Bounds on the addition energy of a ring of 5 sites in the Hubbard model

The five sites have one orbital each, and the five bonds are 1–2–3–4–5 and 1–5. The Hamiltonian is H = −t Σ hᵢⱼ + U Σ nᵢ↑nᵢ↓, where hᵢⱼ = Σσ (c†ᵢσ cⱼσ + h.c.) hops along a bond. Here t = 1 and U = 3, so energies are in units of t.

E(N) is the lowest energy of this finite lattice model with N electrons and any spin. We bound Δ = E(5) + E(3) − 2E(4).

Bounds are rounded outwards (lower ones down, upper ones up). Differences and percentages come from the printed numbers.

The one-electron levels are −2, −0.618 (twice) and 1.618 (twice), so four free electrons leave an open shell, with two in the two orbitals at −0.618.

energy | N = 3 | N = 4 | N = 5 | second difference
free electrons | −4.618 | −5.236 | −5.854 | 0.000
least interaction energy | 0 | 0 | 0 | 0
best determinant found (upper bounds) | −3.488 | −3.436 | −2.574 | 0.810
numerical eigenvector (upper bounds) | −3.823 | −3.867 | −3.132 | 0.779

The numerical eigenvectors have spins 1/2, 1 and 1/2. To prove Δ > 0, lower bounds on E(3) and E(5) must add up to more than 2×(−3.867) = −7.734. For each N we minimize ⟨H⟩ over moments for which ⟨A†B⟩ is a positive semidefinite matrix and ⟨A†(Σnᵢ − N)⟩ = 0, averaging over the 10 permutations of the sites that preserve H, and verify the dual solution in interval arithmetic. For N = 3 and 5 every multiplet has a member with total Sᶻ = ½, so that is fixed too. Operators that lead to an impossible sector are set to annihilate the state. Rung 0 draws A and B from 1, cᵢσ, nᵢ, nᵢ↑nᵢ↓, cᵢ↑cᵢ↓ and the spins Sᵢ, and each later rung adds a family, all together with adjoints, spin-rotated images and i ↔ j.

rung | added | most moments | seconds | E(3) ≥ | E(4) ≥ | E(5) ≥ | Δ ≥ | Δ ≤
0 | – | 23 | 0.1 | −4.619 | −5.237 | −5.855 | −2.740 | 3.519
1 | nᵢ↓cᵢ↑ on the 5 sites | 31 | 0.1 | −4.194 | −4.543 | −3.615 | −0.075 | 2.131
2 | Sᶻᵢcⱼ↑ + S⁻ᵢcⱼ↓ on the 5 bonds | 56 | 0.2 | −4.055 | −4.093 | −3.381 | 0.298 | 1.231
3 | Sᶻᵢcₖ↑ + S⁻ᵢcₖ↓ on the 5 pairs i, k two bonds apart | 91 | 0.3 | −3.921 | −4.016 | −3.254 | 0.559 | 1.077
4 | nᵢcⱼ↑ on the 5 bonds | 128 | 0.5 | −3.900 | −3.990 | −3.248 | 0.586 | 1.025
5 | c†ᵢσ cⱼσ′ and cᵢσ cⱼσ′ on the 5 bonds | 151 | 0.6 | −3.892 | −3.989 | −3.241 | 0.601 | 1.023
6 | c†ⱼ↓cᵢ↑cᵢ↓ on the 5 bonds | 193 | 0.8 | −3.887 | −3.973 | −3.220 | 0.627 | 0.991
7 | the spin-½ parts of c†cc, one factor per site, on the 5 connected triples | 288 | 2.1 | −3.829 | −3.883 | −3.169 | 0.736 | 0.811

Rung 2 is the first to prove Δ > 0. By the last, four electrons are favoured over both 3 and 5 for every chemical potential between −3.867 + 3.829 = −0.038 and −3.169 + 3.867 = 0.698. The last brackets on the three energies are 0.006, 0.016 and 0.037 wide, which makes that on Δ 0.075 wide, or 9.6% of the trial states' |Δ|.

Rung 7 gives these bounds when it is told less about the sector.

rung 7 with | E(3) ≥ | E(4) ≥ | E(5) ≥ | Δ ≥ | Δ ≤
no condition on Sᶻ | −3.837 | −3.883 | −3.217 | 0.680 | 0.811
only ⟨Σnᵢ⟩ = N | −3.842 | −3.884 | −3.217 | 0.675 | 0.813

These are some of the last rung's uncertified moments, with the symmetry-averaged trial states' in brackets.

moment | N = 3 | N = 4 | N = 5
⟨n₁⟩ | 0.600 (0.600) | 0.800 (0.800) | 1.000 (1.000)
Σ⟨nᵢ↑nᵢ↓⟩ | 0.156 (0.161) | 0.307 (0.321) | 0.594 (0.614)

Around other electron numbers, rung 7 gives:

N | E(N) ≥ | E(N) ≤ | Δ ≥ | trial Δ | Δ ≤
2 | −3.642 | −3.641 | – | – | –
3 | −3.829 | −3.823 | 0.121 | 0.138 | 0.150
4 | −3.883 | −3.867 | 0.736 | 0.779 | 0.811
5 | −3.169 | −3.132 | 0.712 | 0.729 | 0.803
6 | −1.669 | −1.668 | 2.104 | 2.143 | 2.145
7 | 1.937 | 1.939 | 0.216 | 0.218 | 0.222
8 | 5.763 | 5.764 | – | – | –